Anticommuting sets for the Majorana–Hubbard model on an infinite zigzag ladder

The γᵢ are Hermitian, with γᵢγⱼ + γⱼγᵢ = 2δᵢⱼ, and both fermion parities are allowed. A string is a Hermitian product such as iγ₁γ₂, and squares to 1. H is the sum of h over all shifts of the site numbers by multiples of 2. Enclose the ground-state energy per cell, e₀, for
  (a) h = 3iγ₁γ₂ + iγ₁γ₃ + iγ₂γ₃ − iγ₂γ₄ − γ₁γ₃γ₄γ₆
  (b) h = 2iγ₁γ₂ + 2iγ₁γ₃ + 2iγ₂γ₃ − iγ₂γ₄ − γ₂γ₄γ₅γ₇

Bounds are rounded outwards (lower ones down, upper ones up). Percentages come from the rounded numbers as printed.

(a) Giving each term its own lowest eigenvalue, e₀ ≥ −7. After averaging the state over shifts, a string and its shifts have the same mean. These terms anticommute:
  iγ₁γ₂ with iγ₁γ₃, iγ₂γ₃, iγ₂γ₄, γ₁γ₃γ₄γ₆
  iγ₁γ₃ with iγ₂γ₃, iγ₃γ₄, iγ₃γ₅, γ₃γ₅γ₆γ₈
  iγ₂γ₃ with iγ₂γ₄, γ₁γ₃γ₄γ₆, iγ₃γ₄, iγ₃γ₅, γ₃γ₅γ₆γ₈
  iγ₂γ₄ with γ₁γ₃γ₄γ₆, iγ₃γ₄, iγ₄γ₅, iγ₄γ₆
  γ₁γ₃γ₄γ₆ with iγ₃γ₅, iγ₄γ₅, iγ₅γ₆, iγ₆γ₇, iγ₆γ₈
A sum Σ aP of mutually anticommuting strings squares to Σ a², so it is at least −√(Σ a²). Splitting the terms into such groups,
  3iγ₁γ₂ + iγ₂γ₃ − iγ₂γ₄ − γ₁γ₃γ₄γ₆ ≥ −√(9 + 1 + 1 + 1) = −2√3
  iγ₁γ₃ ≥ −1
and e₀ ≥ −1 − 2√3 ≥ −4.4642.

Putting a = ⟨P⟩ gives Σ⟨P⟩² ≤ 1 on any such set. These inequalities can be added with weights, even where the sets overlap. The weighted sets
  1 × {iγ₁γ₃, iγ₂γ₃, iγ₃γ₄, iγ₃γ₅}
  2 × {iγ₁γ₂, iγ₂γ₃, iγ₂γ₄, γ₁γ₃γ₄γ₆}
add up to 3⟨iγ₁γ₂⟩² + 2⟨iγ₁γ₃⟩² + 3⟨iγ₂γ₃⟩² + 2⟨iγ₂γ₄⟩² + 2⟨γ₁γ₃γ₄γ₆⟩² ≤ 3. By Cauchy–Schwarz, with each squared coupling divided by its coefficient in that sum,
  ⟨h⟩² ≤ 3·(9/3 + 1/2 + 1/3 + 1/2 + 1/2) = 29/2,
so e₀ ≥ −√58/2 ≥ −3.8079.

For an upper bound, start from the state with iγ₁γ₂ = −1, repeated every two sites. With c = cos θ and s = sin θ, U = exp(iθG/2) has U†PU = cP + i·sPG if P anticommutes with G. Apply U, with all its repeats, for
  G = iγ₂γ₃, c₁ = 12/13, s₁ = 5/13
Only products of the fixed strings have nonzero means in the starting state, so ⟨iγ₁γ₂⟩ = −c₁² = −144/169, ⟨iγ₁γ₃⟩ = −c₁s₁ = −60/169, ⟨iγ₂γ₃⟩ = 0, ⟨iγ₂γ₄⟩ = c₁s₁ = 60/169, ⟨γ₁γ₃γ₄γ₆⟩ = c₁²s₁² = 3600/28561. This gives ⟨h⟩ = 3·(−144/169) − 60/169 − 60/169 − 3600/28561 ≤ −3.3923.

Hence −3.8079 ≤ e₀ ≤ −3.3923, a gap of 12% of the trial energy's depth below the spectrum's mean (at 0). A ring of 16 sites gives −3.494 (uncertified).

(b) Term by term, e₀ ≥ −8. These terms anticommute:
  iγ₁γ₂ with iγ₁γ₃, iγ₂γ₃, iγ₂γ₄, γ₂γ₄γ₅γ₇
  iγ₁γ₃ with iγ₂γ₃, iγ₃γ₄, iγ₃γ₅
  iγ₂γ₃ with iγ₂γ₄, γ₂γ₄γ₅γ₇, iγ₃γ₄, iγ₃γ₅
  iγ₂γ₄ with iγ₃γ₄, iγ₄γ₅, iγ₄γ₆, γ₄γ₆γ₇γ₉
  γ₂γ₄γ₅γ₇ with iγ₃γ₄, iγ₃γ₅, iγ₄γ₆, iγ₅γ₆, iγ₆γ₇, iγ₇γ₈, iγ₇γ₉
Grouping the terms,
  2iγ₂γ₃ + 2iγ₃γ₄ + 2iγ₃γ₅ − γ₂γ₄γ₅γ₇ ≥ −√(4 + 4 + 4 + 1) = −√13
  −iγ₂γ₄ ≥ −1
and e₀ ≥ −1 − √13 ≥ −4.6056.

The weighted sets
  1 × {iγ₁γ₃, iγ₂γ₃, iγ₃γ₄, iγ₃γ₅}
  1 × {iγ₂γ₄, iγ₃γ₄, iγ₄γ₅, iγ₄γ₆}
  2 × {iγ₂γ₃, γ₂γ₄γ₅γ₇, iγ₃γ₄, iγ₃γ₅}
add up to 4⟨iγ₁γ₂⟩² + 4⟨iγ₁γ₃⟩² + 4⟨iγ₂γ₃⟩² + 2⟨iγ₂γ₄⟩² + 2⟨γ₂γ₄γ₅γ₇⟩² ≤ 4. By Cauchy–Schwarz,
  ⟨h⟩² ≤ 4·(4/4 + 4/4 + 4/4 + 1/2 + 1/2) = 16,
so e₀ ≥ −4.

For an upper bound, start from the state with iγ₁γ₂ = −1, repeated every two sites. Apply U, with all its repeats, for
  G = iγ₂γ₃, c₁ = 4/5, s₁ = 3/5
Then ⟨iγ₁γ₂⟩ = −c₁² = −16/25, ⟨iγ₁γ₃⟩ = −c₁s₁ = −12/25, ⟨iγ₂γ₃⟩ = 0, ⟨iγ₂γ₄⟩ = c₁s₁ = 12/25, ⟨γ₂γ₄γ₅γ₇⟩ = s₁² = 9/25. This gives ⟨h⟩ = 2·(−16/25) + 2·(−12/25) − 12/25 − 9/25 = −3.08.

Hence −4 ≤ e₀ ≤ −3.08, a gap of 30% of the trial energy's depth below the spectrum's mean (at 0). A ring of 16 sites gives −3.513.